A ground-state bootstrap for the interacting cluster chain

Each site n ∈ ℤ has a spin ½, with Pauli matrices Xₙ, Yₙ, Zₙ, and

H = Σₙ [−XₙZₙ₊₁Xₙ₊₂ − 0.5 Zₙ + 2 ZₙZₙ₊₁].

Without a trial state, bound ⟨ZₙZₙ₊₁⟩ and the energy per site, e, in every translation-invariant ground state.

Bounds are rounded outwards (lower ones down, upper ones up). Widths and percentages come from the printed bounds.

A ground state is stationary and no local operator A can lower its energy, so ⟨[H, A]⟩ = 0 and ⟨A†[H, A]⟩ ≥ 0. Here

[H, Xₙ] = 2i(−0.5Yₙ + 2Zₙ₋₁Yₙ + 2YₙZₙ₊₁ − Xₙ₋₁YₙXₙ₊₁),
[H, Yₙ] = 2i(0.5Xₙ − 2Zₙ₋₁Xₙ − 2XₙZₙ₊₁ − Xₙ₋₂Zₙ₋₁Zₙ + Xₙ₋₁XₙXₙ₊₁ − ZₙZₙ₊₁Xₙ₊₂),
[H, Zₙ] = 2i(Xₙ₋₂Zₙ₋₁Yₙ + YₙZₙ₊₁Xₙ₊₂).

A semidefinite program over locally translation-invariant density matrices on four spins gives only ⟨ZₙZₙ₊₁⟩ ≤ 1. Each line adds one equation, or the real part of one inequality, rescaled and with its strings translated to the origin. It was picked for its gain and brevity, from up to 12 violated ones tried at that step. Its value at the previous optimum and the program's new bound follow.
- A = Y₁ + 3iX₁Z₂: ⟨2Z₁ − 10Z₁Z₂ − 3Z₁Z₃ + 3X₁Z₂X₃⟩ ≥ 3 (was −13.00), and now ⟨ZₙZₙ₊₁⟩ ≤ 0.180.
- A = X₁X₂ + Y₁Y₂: ⟨2Z₁Z₂ − 2Z₁Z₃ − X₁Z₂X₃⟩ ≤ 0 (was 0.76), and now ⟨ZₙZₙ₊₁⟩ ≤ 0.124.
- A = X₁ − iY₁ + 2X₁Z₂: ⟨11Z₁ + 22Z₁Z₂ − 2X₁X₃ + 8Z₁Z₃ − 8X₁Z₂X₃ + 8Z₁Z₂Z₃⟩ ≤ −7 (was −4.58), and now ⟨ZₙZₙ₊₁⟩ ≤ 0.117.
- A = Y₁ + 2iX₁Z₂: ⟨9Z₁ − 40Z₁Z₂ − 16Z₁Z₃ + 14X₁Z₂X₃⟩ ≥ 16 (was 15.49), and now ⟨ZₙZₙ₊₁⟩ ≤ 0.110.

Starting afresh from e ≤ 2.620:
- A = 2X₂ − Z₁X₂ − 2iZ₁Y₂: ⟨65Z₁ − 76Z₁Z₂ − 32Z₁Z₃ + 34X₁Z₂X₃ + 16Z₁Z₂Z₃ − 8X₁Z₂X₃Z₄⟩ ≥ 36 (was −191.10), and now e ≤ 0.096.
- A = X₁X₂ + Y₁Y₂: ⟨2Z₁Z₂ − 2Z₁Z₃ − X₁Z₂X₃⟩ ≤ 0 (was 2.10), and now e ≤ −0.386.
- A = 2X₂ + Z₁X₂ − iZ₁Y₂: ⟨11Z₁ + 22Z₁Z₂ + 8Z₁Z₃ − 8X₁Z₂X₃ + 8Z₁Z₂Z₃ − 2X₁Z₂X₃Z₄⟩ ≤ −7 (was 6.04), and now e ≤ −0.544.
No short condition was found that clearly improves ⟨ZₙZₙ₊₁⟩ ≥ −1.

The state may be averaged over complex conjugation and over the Pauli strings that commute with H, which settles many equations. With the remaining ones that fit the window (for single strings A within it), and the inequalities of all A on k adjacent spins, the bounds are as follows. Widths are those of e, relative to the estimate |e| ≈ 2.06561 from the trial state below.

spins | k | equations | ⟨ZₙZₙ₊₁⟩ | e | width / |e| | time
3 | 1 | 0 | −1 to 0.261 | −2.240 to 0.025 | 110% | 0.08 s
4 | 2 | 0 | −1 to 0.107 | −2.240 to −0.639 | 78% | 0.1 s
5 | 3 | 6 | −0.976 to −0.217 | −2.079 to −1.103 | 47% | 0.4 s
6 | 4 | 24 | −0.975 to −0.427 | −2.076 to −1.329 | 36% | 5 s

A matrix-product state of bond dimension 32 has ⟨ZₙZₙ₊₁⟩ = −0.9638 and proves e ≤ −2.06561. On six spins:

conditions | ⟨ZₙZₙ₊₁⟩
equations only | −0.975 to 0.981
equations, k = 1 | −0.975 to 0.169
equations, k = 2 | −0.975 to 0.010
equations, k = 3 | −0.975 to −0.277
equations, k = 4 | −0.975 to −0.427
e ≤ −2.06561 only | −0.981 to −0.906
equations, k = 4, e ≤ −2.06561 | −0.967 to −0.933

The interval from commutators, of width 0.548, is 7.3 times wider than the one from the trial energy, of width 0.075. On six spins positivity alone gives e ≥ −2.076, and commutators add nothing to these digits. Without a trial state, the best bounds are −0.975 ≤ ⟨ZₙZₙ₊₁⟩ ≤ −0.427 and −2.076 ≤ e ≤ −1.329. They come from the first table's row for six spins. The programs' certificates are not printed.